A moment bootstrap for the t–J model on the trellis lattice at n = 5/6

Spin-½ electrons move on an infinite two-dimensional lattice with sites A and B in each cell, and the operators c are projected so that no site is doubly occupied. Each cell's bonds, with the far end's cell offset in brackets, are of three types:
  α (legs): A–A(1,0), B–B(1,0), with t = −1, J = 0.3
  β (rungs): A–B, with t = −1.5, J = 0.68
  γ (between ladders): B–A(0,1), B–A(1,1), with t = −0.5, J = 0.07
Each site has five bonds.

  H = Σ_bonds [−t T_ij + J(S_i·S_j − (1/4) n_i n_j)],

with T_ij = Σ_σ (c†_iσ c_jσ + h.c.), n_i = n_i↑ + n_i↓ and S_i the spin at i. There are n = 5/6 electrons per site, or 5/3 per cell, and e is the ground-state energy per site. Which families of operators raise the lower bound on e most?

Bounds on e are rounded outwards (lower ones down, upper ones up). Gaps and percentages come from the rounded bounds.

For any operators O_a, the matrix ⟨O_a† O_b⟩ is positive semidefinite. The expectation values (moments) of a ground state averaged over the symmetries of H obey this. So the least energy of all symmetric moments that do, and that have the given density, is a lower bound, which a sum of squares certifies. Sites are named by position, so B10 is site B of cell (1,0). The equation of motion
  [c↑(A11), H] = 0.5 [c↑(B00) + c↑(B10)] + [c↑(A01) + c↑(A21)] + 1.5 c↑(B11) − 0.0175 [n(B00) + n(B10)] c↑(A11) + 0.035([S(B00) + S(B10)]·σ c(A11))↑ − 0.25 n(A11) [c↑(B00) + c↑(B10)] + 0.5(S(A11)·σ [c(B00) + c(B10)])↑ − 0.075 [n(A01) + n(A21)] c↑(A11) + 0.15([S(A01) + S(A21)]·σ c(A11))↑ − 0.5 n(A11) [c↑(A01) + c↑(A21)] + (S(A11)·σ [c(A01) + c(A21)])↑ − 0.17 n(B11) c↑(A11) + 0.34(S(B11)·σ c(A11))↑ − 0.75 n(A11) c↑(B11) + 1.5(S(A11)·σ c(B11))↑
suggests which O to try, with σ the Pauli matrices.

Positive density matrices on single bonds, kept throughout, give e ≥ −1.2234. At that optimum the amplitudes g = ⟨c†_i↑ c_j↑⟩ around a site have Σg² = 5 × 0.0833² ≈ 0.035, within Pauli's limit ⟨n↑⟩(1 − ⟨n↑⟩) = 0.417 × 0.583 ≈ 0.243. Operators are taken from windows: those of radius 0 to 2, counted in bonds, around the site A00 hold 1, 6 and 16 sites. Taking as O every c_i and c†_i in the largest window gains nothing at this precision. That optimum has Σg² = 5 × 0.0833² ≈ 0.035. The site is empty, spin up or spin down with probabilities 0.1667, 0.41665 and 0.41665, and Cauchy–Schwarz limits Σg² to 0.1667 × 0.41665 ≈ 0.069.

Upper bounds come from trial states. Uncorrelated sites, filled at random, have energy −71/576. A Fermi sea with one fixed spin direction on each site in a tripled cell (a net spin of 0.25 per site, densities that differ by up to 0.24 on equivalent sites) gives e ≤ −0.5833. Separate strips holding 4/5 of the bonds, in matrix-product states of bond dimension 120, give e ≤ −0.7627. A gap is the distance from a lower bound to −0.7627, relative to the energy −71/576 + 0.7627 ≈ 0.6394 gained over the uncorrelated sites.

Each round now tries every remaining family and keeps the best. One-site operators fill the window of radius 2, and the others that of radius 1, which has 8 bonds. Here a pair i, j is a bond; a triple i, j, k is any three connected sites; l is two bonds from i; ñ_i = n_i − 2/3. Adjoints and all spin components are included. The 5-site ρ is the density matrix of the sites A00 B00 A10 B10 A11. A ground state also has ⟨[H, O]⟩ = 0, which is tried for number-conserving O of low degree whose equation needs no new moments. Trials above a size limit were skipped. Each entry is the rise of the rounded lower bound, in percent of the distance 0.4607 from −1.2234 to the upper bound, and 0 stands for anything under 0.05.
family | new moments at first | round 1 | round 2 | round 3 | round 4 | round 5 | round 6
{n_i, S_i, c†_i c_j} | 124 | 32.3 | 1.4 | 0.5 | 0.5 | 0.4 | kept
c_i c_j | 23 | 0 | 0 | 0.1 | 0 | 0 | 0
ñ_i c_j | 77 | 0 | 1.0 | 0.4 | 0.7 | not tried | not tried
S_i c_j | 101 | 54.0 | 5.0 | kept | kept | kept | kept
S_i S_j | 24 | 22.2 | 0 | 0 | 0 | 0 | 0.1
c†_i c_j c_k | 578 | 0 | 1.8 | 1.6 | kept | kept | kept
ñ_i ñ_j c_k | 256 | 0.5 | 1.4 | 0.5 | not tried | not tried | not tried
c_i c_j c_k | 258 | 0 | 0 | 0 | 0.3 | 0.2 | 0.1
c_i c_l | 32 | 0 | 0 | 0 | 0 | 0 | 0
S_i c_l | 121 | 1.2 | 3.1 | 1.2 | 1.1 | kept | kept
S_i S_l | 25 | 0 | 0 | 0 | 0 | 0 | 0
5-site ρ | 298 | 62.5 | kept | kept | kept | kept | kept
⟨[H, O]⟩ = 0 | 0 | no equations | no equations | no equations | no equations | 0 | 0
Once 5-site ρ is in, the gain from S_i c_l grows from 1.2% to 3.1%. Once 5-site ρ is in, the gain from c†_i c_j c_k grows from 0% to 1.8%. Most of what S_i c_j offered in round 1 is also supplied by 5-site ρ. Most of what {n_i, S_i, c†_i c_j} offered in round 1 is also supplied by 5-site ρ.

In the ladder each row adds to those above it. The last columns are some uncertified means at one optimum. Sums and limits use their unrounded values.
added | moments | largest matrix | seconds for this solve alone | lower bound | gap | T_ij on α | S_i·S_j on α | T_ij on β | S_i·S_j on β | S_i·S_j on γ | Σg² | its Cauchy–Schwarz limit
bonds only | 10 | 2 | <0.1 | −1.2234 | 72% | −0.333 | −0.500 | −0.333 | −0.500 | −0.500 | 0.035 | 0.069
c_i | 29 | 16 | <0.1 | −1.2234 | 72% | −0.333 | −0.500 | −0.333 | −0.500 | −0.500 | 0.035 | 0.069
5-site ρ | 327 | 30 | 0.4 | −0.9356 | 27% | −0.293 | −0.024 | −0.284 | −0.426 | −0.090 | 0.027 | 0.069
S_i c_j | 399 | 32 | 0.4 | −0.9127 | 23% | −0.286 | −0.087 | −0.293 | −0.334 | −0.013 | 0.027 | 0.069
c†_i c_j c_k | 913 | 104 | 2 | −0.9054 | 22% | −0.283 | −0.113 | −0.283 | −0.342 | −0.005 | 0.025 | 0.069
S_i c_l | 1045 | 118 | 4 | −0.9005 | 22% | −0.284 | −0.114 | −0.283 | −0.331 | 0.006 | 0.025 | 0.069
{n_i, S_i, c†_i c_j} | 1095 | 118 | 5 | −0.8986 | 21% | −0.281 | −0.118 | −0.279 | −0.343 | 0.006 | 0.024 | 0.069
S_i S_j | 1122 | 118 | 4 | −0.8981 | 21% | −0.281 | −0.118 | −0.278 | −0.348 | 0.005 | 0.024 | 0.069
A spin with five neighbours has Σ_j S_i·S_j ≥ −1.75. In the row 'c_i', a site holds a spin with probability 0.833, which allows −1.458, yet the sum is −2.500. The later rows respect this to 0.01.

From the bound −0.8981 after round 6, leaving out 5-site ρ costs 0.0302; c_i costs 0.0146; S_i c_j costs 0.0120; c†_i c_j c_k costs 0.0077; S_i c_l costs 0.0046; {n_i, S_i, c†_i c_j} costs 0.0024; S_i S_j costs 0.0005.

The gap 0.1354 of the best bound splits among the terms of H by the difference of their uncertified means:
term | coefficient per site | mean in the bound | in the best trial state | part of the gap
T_ij on α bonds | 1 | −0.2807 | −0.2003 | 0.080
S_i·S_j on α bonds | 0.3 | −0.1178 | −0.0429 | 0.022
S_i·S_j on β bonds | 0.34 | −0.3475 | −0.4743 | −0.043
T_ij on γ bonds | 0.5 | −0.2713 | −0.1153 | 0.078
Five smaller terms, not listed, make up −0.002.

Result: −0.8981 ≤ e ≤ −0.7627, a gap of 21%. The best mean-field energy found, −0.5833, is too high by 0.1794 to 0.3148.